Particular solutions in a convex hexagon

The vertices are A(1, 0), B(9, 1), C(8, 5), D(6, 8), E(2, 8) and F(0, 1), anticlockwise. Enclose the lowest eigenvalues of the continuum −∇² with hard walls.

Bounds are rounded outwards (lower ones down, upper ones up), and the relative error ε is rounded up.

In polar coordinates about a corner, with θ = 0 on the next side and continuous across the polygon, write [ν] = J_ν(0.616r) sin νθ. If ν is a multiple of 180°/angle, this vanishes on both adjacent sides. The sum u of the terms below solves −∇²u = 0.616²u exactly, and is fitted to be small on the walls. Every fit starts from an accurate finite-element estimate of the level.

corner | angle | terms | r, θ at (4.5, 4) | value there
A | 127.87° | −0.65[1.408] + 3.98[2.815] − 1.78[4.223] | 5.315, 41.7° | 1.143
B | 83.09° | −1.39[2.166] | 5.408, 42.3° | −0.660
C | 160.35° | 0.84[1.123] + 1.26[2.245] − 1.29[3.368] | 3.640, 72.3° | 0.720
D | 123.69° | 1.14[1.455] + 1.41[2.911] | 4.272, 69.4° | 0.445
E | 105.95° | 2.56[1.699] + 1.42[3.398] | 4.717, 48.0° | 1.359
F | 119.05° | −1.43[1.512] + 4.92[3.024] | 5.408, 78.7° | −2.007

side | u at its midpoint, corner by corner | proved bound on its size along the side
AB | −0.5110 − 0.5714 + 0.2767 + 0.8142 = 0.0085 | 0.020
BC | 0.3457 − 0.1236 − 0.6878 + 0.4684 = 0.0027 | 0.014
CD | 0.8194 − 0.1422 + 0.2527 − 0.9209 = 0.0090 | 0.014
DE | 0.9396 − 0.0158 + 0.2231 − 1.1466 = 0.0003 | 0.012
EF | −1.2493 + 0.0139 + 0.4228 + 0.8124 = −0.0002 | 0.022
FA | −0.007 + 0.136 − 0.265 + 0.166 = 0.030 | 0.031

On the disc of radius 3.45 about (4.5, 4), the angular mean of u is 1.000 J₀(0.616r), whose square integrates to 1.000²π×3.45²(J₀² + J₁²), with J₀ = 0.152 and J₁ = 0.566 at the rim. So ‖u‖ ≥ 3.58. Then ε = (wall maximum)√area/‖u‖ ≤ 0.031√52.5/3.58 ≤ 0.063, and Moler–Payne puts a level between 0.616²/(1 ± ε), in [0.356, 0.405]. It is λ₁, since finite elements prove λ₂ ≥ 0.908. Longer sums, with the wavenumber refitted, give:

terms | relative error ε | lower | upper | time
16 | 0.035 | 0.367 | 0.394 | 0.2 s
24 | 0.0049 | 0.3788 | 0.3826 | 0.3 s
32 | 0.00043 | 0.38050 | 0.38084 | 0.4 s
40 | 3.5×10⁻⁵ | 0.380659 | 0.380686 | 0.5 s
48 | 3.9×10⁻⁶ | 0.3806708 | 0.3806739 | 0.5 s

With one corner left out and all 32 terms placed at the others, ε is 0.023 without C (ν = 1.123), 0.013 without D (ν = 1.455), 0.0063 without A (ν = 1.408), 0.0049 without F (ν = 1.512), 0.0045 without E (ν = 1.699) and 0.00074 without B (ν = 2.166).

Higher levels are enclosed in the same way, and numbered by finite-element bounds on their neighbours.

level | the one before ≤ | the next ≥ | ε, 48 terms | enclosure
2 | 0.381 | 0.936 | 1.6×10⁻⁵ | 0.916852 to 0.916882
3 | 0.917 | 1.58 | 4.2×10⁻⁶ | 0.9446347 to 0.9446428
4 | 0.945 | 1.73 | 8.7×10⁻⁵ | 1.60543 to 1.60572